Bottom of the lowest band, from local energies, in a monoclinic lattice with space group Pm

A particle in the infinite continuum has H = −∇² + V, where

V = 0.2 C₁ + 0.2 C₂ − 0.2 C₃ − 0.1 C₄
C₁ = cos y
C₂ = cos x
C₃ = sin x cos y
C₄ = cos z

The coordinates are the phases bᵢ·r of the cell's reciprocal basis, so ∇² = ∂x² + 0.5∂x∂z + 0.75∂y² + 2∂z², with energies in units of ħ²b₁²/2m. Reciprocal vectors G = (h, j, l) have integer entries, and |G|² = h² + 0.5hl + 0.75j² + 2l². Bound the least energy E₀, which is measured from V's mean.

Bounds are rounded outwards (lower ones down, upper ones up). Percentages come from the printed numbers.

Term by term V ≥ −(0.2×1 + 0.2×1 + 0.2×1 + 0.1×1) = −0.7, and subdividing the cell proves V ≥ v = −0.583. To improve on E₀ ≥ −0.583, write H = (∇ + ∇S)†·(∇ + ∇S) + ε, with S real and periodic. Here ε = V + ∇²S − |∇S|² is the local energy of exp(−S). The first term is nonnegative and annihilates exp(−S), so min ε ≤ E₀ ≤ max ε (Barta).

Build S from C₁, C₂, C₃ and C₄. Each symmetrized wave C below has −∇²C = tC, so its coefficient in ∇Cᵢ·∇Cⱼ is that in CᵢCⱼ times (tᵢ + tⱼ − t)/2.

wave | t | size at most
C₁ | 0.75 | 1
C₂ | 1 | 1
C₃ | 1.75 | 1
C₄ | 2 | 1
C₅ = sin x | 1 | 1
C₆ = cos x cos y | 1.75 | 1
C₇ = cos(x − z) | 2.5 | 1
C₈ = cos y cos z | 2.75 | 1
C₉ = cos 2y | 3 | 1
C₁₀ = sin(x − z) cos y | 3.25 | 1
C₁₁ = cos(x + z) | 3.5 | 1
C₁₂ = cos 2x | 4 | 1
C₁₃ = sin x cos 2y | 4 | 1
C₁₄ = sin(x + z) cos y | 4.25 | 1
C₁₅ = sin 2x cos y | 4.75 | 1
C₁₆ = cos 2x cos 2y | 7 | 1
C₁₇ = cos 2z | 8 | 1

C₁² = 1/2 + (1/2) C₉, so |∇C₁|² = 3/8 − (3/8) C₉
C₁C₂ = C₆, so ∇C₁·∇C₂ = 0
C₁C₃ = (1/2) C₅ + (1/2) C₁₃, so ∇C₁·∇C₃ = (3/8) C₅ − (3/8) C₁₃
C₁C₄ = C₈, so ∇C₁·∇C₄ = 0
C₂² = 1/2 + (1/2) C₁₂, so |∇C₂|² = 1/2 − (1/2) C₁₂
C₂C₃ = (1/2) C₁₅, so ∇C₂·∇C₃ = −(1/2) C₁₅
C₂C₄ = (1/2) C₇ + (1/2) C₁₁, so ∇C₂·∇C₄ = (1/8) C₇ − (1/8) C₁₁
C₃² = 1/4 + (1/4) C₉ − (1/4) C₁₂ − (1/4) C₁₆, so |∇C₃|² = 7/16 + (1/16) C₉ + (1/16) C₁₂ + (7/16) C₁₆
C₃C₄ = (1/2) C₁₀ + (1/2) C₁₄, so ∇C₃·∇C₄ = (1/8) C₁₀ − (1/8) C₁₄
C₄² = 1/2 + (1/2) C₁₇, so |∇C₄|² = 1 − C₁₇

For S = s₁C₁ + s₂C₂ + s₃C₃ + s₄C₄, ε has mean −0.375 s₁² − 0.5 s₂² − 0.4375 s₃² − s₄², and its terms include C₁ times 0.2 − 0.75 s₁, C₂ times 0.2 − s₂, C₃ times −0.2 − 1.75 s₃ and C₄ times −0.1 − 2 s₄.

The coefficients 4/15, 0.2, −4/35 and −0.05 would make ∇²S cancel V. Tuned for a term-by-term estimate, S = 0.26 C₁ + 0.2 C₂ − 0.11 C₃ − 0.05 C₄ gives
ε = −0.05314375 + 0.005 C₁ − 0.0075 C₃ + 0.02145 C₅ + 0.0025 C₇ + 0.02459375 C₉ − 0.001375 C₁₀ − 0.0025 C₁₁ + 0.01924375 C₁₂ − 0.02145 C₁₃ + 0.001375 C₁₄ − 0.022 C₁₅ − 0.00529375 C₁₆ + 0.0025 C₁₇.
The waves add up to at most 0.13679 in size, so E₀ ≥ −0.1900.

Tuned for the true minimum, S = 0.2 C₁ + 0.16 C₂ − 0.11 C₃ − 0.049 C₄ gives
ε = −0.03549475 + 0.05 C₁ + 0.04 C₂ − 0.0075 C₃ − 0.002 C₄ + 0.0165 C₅ + 0.00196 C₇ + 0.01424375 C₉ − 0.0013475 C₁₀ − 0.00196 C₁₁ + 0.01204375 C₁₂ − 0.0165 C₁₃ + 0.0013475 C₁₄ − 0.0176 C₁₅ − 0.00529375 C₁₆ + 0.002401 C₁₇.
At (π, π, 3π/2), ε ≈ −0.1096, and subdivision proves −0.1216 ≤ ε ≤ 0.091 everywhere.

Since min ε is concave in S, it can be maximized numerically, and then proved by subdivision. The listed waves join S in order of their terms' sizes in the last ε above. The shortfall is measured from the upper end of −0.05412 ≤ E₀ ≤ −0.05411, which Ritz's method and a Schur complement give in 562 fully symmetric functions (the ground state is positive, so it has that symmetry).

waves in S | rounded coefficients of C₁, C₂, C₃, C₄ | E₀ ≥ | relative shortfall | time
C₁, C₂, C₃ and C₄ | 0.20, 0.17, −0.11, −0.049 | −0.1215 | 125% | 0.1 s
+ C₅, C₁₅ | 0.22, 0.18, −0.10, −0.049 | −0.0953 | 76% | 0.2 s
+ C₉, C₁₂, C₁₃ | 0.26, 0.19, −0.11, −0.049 | −0.0721 | 33% | 0.2 s
+ C₆, C₇, C₈, C₁₀, C₁₁, C₁₄, C₁₆, C₁₇ | 0.26, 0.19, −0.11, −0.050 | −0.0629 | 16% | 0.6 s
+ 17 more from the previous row's ε | 0.26, 0.19, −0.11, −0.050 | −0.0582 | 7.6% | 1.8 s

Second-order perturbation theory gives −0.2²×(1/2)/0.75 − 0.2²×(1/2)/1 − 0.2²×(1/4)/1.75 − 0.1²×(1/2)/2 ≈ −0.05488, which is provably too low, by about 1.4% of |E₀|.

Scale V by λ, and compare the first row's bound and relative shortfall with those of the Schur complement on the 8 functions of least t, which lowers λV among the rest to a floor proved afresh for each λ. Barta's bounds use the unrounded coefficients.

λ | E₀ at most | floor of λV | rounded coefficients in S | Barta | Schur
0.25 | −0.00342706 | −0.146 | 0.062, 0.049, −0.030, −0.012 | −0.00947 (176%) | −0.00342717 (0.0032%)
1 | −0.05411 | −0.583 | 0.20, 0.17, −0.11, −0.049 | −0.1215 (125%) | −0.05422 (0.20%)
4 | −0.721 | −2.34 | 0.49, 0.41, −0.32, −0.17 | −1.028 (43%) | −0.795 (10%)
16 | −5.50 | −9.33 | 1.1, 0.89, −0.77, −0.47 | −6.16 (12%) | −8.24 (50%)

Barta's bound is the higher only at λ = 16.